A characteristic polynomial for the spin-1/2 XXZ model on the complete bipartite graph of 3 + 4 sites

The bonds ⟨ij⟩ are 1–4, 1–5, 1–6, 1–7, 2–4, 2–5, 2–6, 2–7, 3–4, 3–5, 3–6, 3–7. H = Σ J [SᵢˣSⱼˣ + SᵢʸSⱼʸ + Δ SᵢᶻSⱼᶻ], in the sector whose total Sᶻ is N below its maximum. Enclose the lowest eigenvalue E₀ for
  (a) N = 2; J = 4; Δ = 4
  (b) N = 2; J = 4; Δ = −2
  (c) N = 2; J = 4; Δ = −1/2
  (d) N = 2; J = 4; Δ = 1/2

Bounds are rounded outwards (lower ones down, upper ones up). Percentages come from the rounded numbers as printed.

(a) Turn sites 1, 2 and 3 by π about z, which reverses the sign of the transverse terms (Marshall). No off-diagonal element is positive, so by Perron–Frobenius some ground state is nonnegative and has every symmetry. Up to the site permutations (4 5 6 7), (1 2), (1 3) and (4 5), the amplitudes (with their weights) are ψ₁ on ↓↓↑↑↑↑↑ (3), ψ₂ on ↓↑↑↓↑↑↑ (12), ψ₃ on ↑↑↑↓↓↑↑ (6). The weight w counts the configurations that share an amplitude. H is symmetric for the squared norm Σ wψ², and ⟨H⟩ = Σ wψ(Hψ)/Σ wψ². On the amplitudes, H acts as
  (Hψ)₁ = −16ψ₁ − 16ψ₂
  (Hψ)₂ = −4ψ₁ + 8ψ₂ − 6ψ₃
  (Hψ)₃ = −12ψ₂
The sums of the principal minors, size by size, are −16 + 8 = −8; −192 − 72 = −264; 1152. So q(x) = det(x − H) = x³ + 8x² − 264x − 1152.

Expand about a whole number just below the spectrum: q(−19 + u) = u³ − 49u² + 515u − 107. The roots u are real because H is Hermitian, and positive because the signs alternate. With cₖ the coefficient of uᵏ, Σ 1/u = −c₁/c₀ and Σ 1/u² = (c₁² − 2c₀c₂)/c₀², and each sum exceeds the term of the lowest root. Σ 1/u = 515/107 gives E₀ ≥ −18.7923 (Newton's step), and Σ 1/u² = (515² − 2·107·49)/107² gives E₀ ≥ −19 + 107/√254739 ≥ −18.7880. The quotient of the sums is a weighted mean of the roots, so E₀ ≤ −19 + 515·107/254739 ≤ −18.7836. The trial state ψ = (12, 2, 1) has Hψ = (−224, −38, −24) and ⟨H⟩ = (−8064 − 912 − 144)/(432 + 48 + 6) = −1520/81 ≤ −18.7654.

Hence −18.7880 ≤ E₀ ≤ −18.7836, a gap of 0.16% of the upper bound's depth below the best unsymmetrized configuration (at −16). Numerically (uncertified) E₀ ≈ −18.78797, so the upper bound has over 99% of the slack.

(b) Now
  (Hψ)₁ = 8ψ₁ − 16ψ₂
  (Hψ)₂ = −4ψ₁ − 4ψ₂ − 6ψ₃
  (Hψ)₃ = −12ψ₂
The minors add to 8 − 4 = 4; −96 − 72 = −168; −576. So q(x) = x³ − 4x² − 168x + 576.

Now q(−13 + u) = u³ − 43u² + 443u − 113. Σ 1/u = 443/113 gives E₀ ≥ −12.7450, and Σ 1/u² = (443² − 2·113·43)/113² gives E₀ ≥ −13 + 113/√186531 ≥ −12.7384. Their quotient gives E₀ ≤ −13 + 443·113/186531 ≤ −12.7316. The trial state ψ = (7, 9, 8) has Hψ = (−88, −112, −108) and ⟨H⟩ = (−1848 − 12096 − 5184)/(147 + 972 + 384) = −6376/501 ≤ −12.7265.

Hence −12.7384 ≤ E₀ ≤ −12.7316, a gap of 0.078% of the upper bound's depth below the best unsymmetrized configuration (at −4). Numerically E₀ ≈ −12.73831, so the upper bound has 99% of the slack.

(c) Now
  (Hψ)₁ = 2ψ₁ − 16ψ₂
  (Hψ)₂ = −4ψ₁ − ψ₂ − 6ψ₃
  (Hψ)₃ = −12ψ₂
The minors add to 2 − 1 = 1; −66 − 72 = −138; −144. So q(x) = x³ − x² − 138x + 144.

Now q(−12 + u) = u³ − 37u² + 318u − 72. Σ 1/u = 53/12 gives E₀ ≥ −11.7736, and Σ 1/u² = (318² − 2·72·37)/72² gives E₀ ≥ −12 + 72/√95796 ≥ −11.7674. Their quotient gives E₀ ≤ −12 + 318·72/95796 ≤ −11.7609. The trial state ψ = (6, 5, 5) has Hψ = (−68, −59, −60) and ⟨H⟩ = (−1224 − 3540 − 1800)/(108 + 300 + 150) = −1094/93 ≤ −11.7634.

Hence −11.7674 ≤ E₀ ≤ −11.7634, a gap of 0.037% of the trial energy's depth below the best unsymmetrized configuration (at −1). Numerically E₀ ≈ −11.76733, so the upper bound has 98% of the slack.

(d) Now
  (Hψ)₁ = −2ψ₁ − 16ψ₂
  (Hψ)₂ = −4ψ₁ + ψ₂ − 6ψ₃
  (Hψ)₃ = −12ψ₂
The minors add to −2 + 1 = −1; −66 − 72 = −138; 144. So q(x) = x³ + x² − 138x − 144.

Now q(−12 + u) = u³ − 35u² + 270u − 72. Σ 1/u = 15/4 gives E₀ ≥ −11.7334, and Σ 1/u² = (270² − 2·72·35)/72² gives E₀ ≥ −12 + 72/√67860 ≥ −11.7237. Their quotient gives E₀ ≤ −12 + 270·72/67860 ≤ −11.7135. The trial state ψ = (5, 3, 3) has Hψ = (−58, −35, −36) and ⟨H⟩ = (−870 − 1260 − 648)/(75 + 108 + 54) = −926/79 ≤ −11.7215.

Hence −11.7237 ≤ E₀ ≤ −11.7215, a gap of 0.023% of the trial energy's depth below the best unsymmetrized configuration (at −2). Numerically E₀ ≈ −11.72350, so the upper bound has 91% of the slack.